The quadrupole moment Θ_zz of carbon disulfide from density matrices under an energy cap

Carbon disulfide, CS₂, is linear, in the order S–C–S along z. It has S–C = 1.56 Å. Ĥ is the Coulomb Hamiltonian of 10 electrons (28 more are frozen) in 9 orbitals: 5σu² 2πu⁴ 2πg⁴ of Hartree–Fock (RHF) in cc-pVDZ, and the 4 virtual combinations closest to the STO-3G space. Its rounded integrals define a finite-basis problem, not the continuum one. Energies are in mEh, with totals counted from E(RHF) = −832.926 Eh. The Fock levels are 5σu −580 (77% on S), 2πu −524 (57% on S), 2πg −372 (100% on S), 3πu 152 (56% on C), 7σg 371 (62% on S) and 6σu 696 (57% on S). Percentages are uncertified weights of orbitals on sets of like atoms and, below, of vectors in excitations i → a of the RHF determinant (only the largest are listed).

ψ is the lowest of 726 ¹Ag states (in D₂h), and A is the quadrupole moment Θ_zz, ½Σq(3z² − r²) over all charges q, about the centre of nuclear charge (in ea₀²). Operators are projected on these states. Enclose ⟨A⟩ in ψ by semidefinite programs over the 288 elements of the one- and two-electron density matrices, given the electron number N, the spin S and an upper bound U on the energy. Bounds are rounded outwards. Widths are taken from the printed bounds; other table entries, intermediate steps and diagnostics use unrounded values.

The one-electron matrix of A has the rounded eigenvalues −13.86, −7.69 (×2), −7.41 (×2), −5.99, −2.32, 0.59 (×2), and the nuclei and frozen electrons add 66.04. Filling the unrounded ones from either end with 5 pairs gives A₋ = −22.1 ≤ A ≤ A₊ = 37. Shell by shell, RHF gives 66.043 (nuclei and frozen electrons) − 2×11.065 (5σu) − 4×3.063 (2πu) − 4×7.414 (2πg) ≈ 2.01. Every state has ⟨O†O⟩ ≥ 0 for O ~ aa (D), a†a† (Q) and a†a (G), and ⟨O†O + OO†⟩ ≥ 0 for aaa (T1) and a†aa (T2). For O ~ a†a that keep its spin and spatial symmetry, the eigenstate ψ also obeys 3 Brillouin equations ⟨[Ĥ, O]⟩ = 0 (B) and, being the lowest, stability, ⟨[O†, [Ĥ, O]]⟩ ≥ 0 (St). So ⟨A⟩ lies between the extremes of A over all density matrices that pass these tests and have ⟨Ĥ⟩ ≤ U; no gap is needed. With U = −86.34, from full CI, verified dual solutions give these intervals, whose widths are in units of 0.661, the distance from RHF's 2.005 to the uncertified true 2.666:
conditions | largest block | seconds | energy ≥ | ⟨A⟩ | width
D and occupations ≤ 2 | 12 | 0.36 | −3773 | [−22.1, 30.7] | 80
DQ | 12 | 0.49 | −583 | [−5.5, 16.5] | 33
DQG | 15 | 1.1 | −98 | [0.7, 4.8] | 6.2
DQG + B | 15 | 0.95 | −98 | [2.30, 3.23] | 1.4
DQG + T1 + T2 | 98 | 24 | −86.95 | [2.20, 3.13] | 1.4
DQG + T1 + T2 + B | 98 | 22 | −86.95 | [2.57, 2.77] | 0.30

B removes 77% of the DQG width. It cannot raise the energy bound, since the relaxed set is closed under orbital rotations. T1 and T2 take the distance from that bound to U from 11.66 to 0.61, for which a square-root law predicts a width of 4.1×√(0.61/11.66) ≈ 0.94; it is 0.93. Keeping occupations between 0 and 2, DQG + B gives [2.1, 3.4] without D, [2.0, 3.6] without Q and [−1.7, 15.0] without G.

On states of this N and S, with the squares O†O sorted by O's spin, the DQG certificates read, with rounded multipliers, A − 0.7 ⪰ 0.0905(U − Ĥ) + squares, whose mean in ψ includes 64% from singlet G, 12% from triplet G and 9.2% from singlet Q; and 4.8 − A ⪰ 0.0886(U − Ĥ) + squares, whose mean in ψ includes 71% from singlet G, 8.5% from triplet G and 7.9% from singlet Q. DQG's extreme one-electron density matrices (uncertified) differ most in:
element | of A | at the minimum | in ψ | at the maximum
2πu–3πu | 4.11 | −0.043 | 0.039 | 0.121
5σu–6σu | 4.95 | −0.079 | −0.026 | 0.038
3πu (one orbital) | −4.03 | 0.066 | 0.067 | 0.086
2πg (one orbital) | −7.41 | 1.966 | 1.965 | 1.953
The minimum has |⟨[Ĥ, O]⟩| = 200 for the rotation of 5σu into 6σu, and a violated doublet T2 condition, led by a†(7σg) a(7σg) a(2πu). The maximum has |⟨[Ĥ, O]⟩| = 220 for the rotation of 5σu into 6σu, and a violated doublet T2 condition, led by a†(2πu) a(2πu) a(3πu).

Looser caps give these intervals, beside the extremes over genuine states under the same cap:
cap U | all ¹Ag states (uncertified) | DQG | DQG + B | DQG + B + St
none | – | [−22.1, 37.0] | [−13.4, 34.0] | [−9.1, 25.8]
0 (RHF) | [−3.0, 8.2] | [−3.3, 8.6] | [1.0, 4.6] | [1.0, 4.6]
−78.0 (CISD) | [0.9, 4.4] | [0.1, 5.4] | [2.1, 3.4] | [2.1, 3.4]
−86.34 (full CI) | [2.60, 2.73] | [0.7, 4.8] | [2.30, 3.23] | [2.30, 3.23]

Under the RHF and CISD caps, DQG + B gives a narrower interval than perfect knowledge of which density matrices belong to states would. With no cap, B and St leave 59% of DQG's interval, and B alone 80%. The RHF value, 2.005, is first excluded by DQG + B, and DQG + T1 + T2 + B proves that correlation in this space raises ⟨A⟩ by 0.56 to 0.77 ea₀². ⟨A⟩ is positive, as DQG is the first to prove.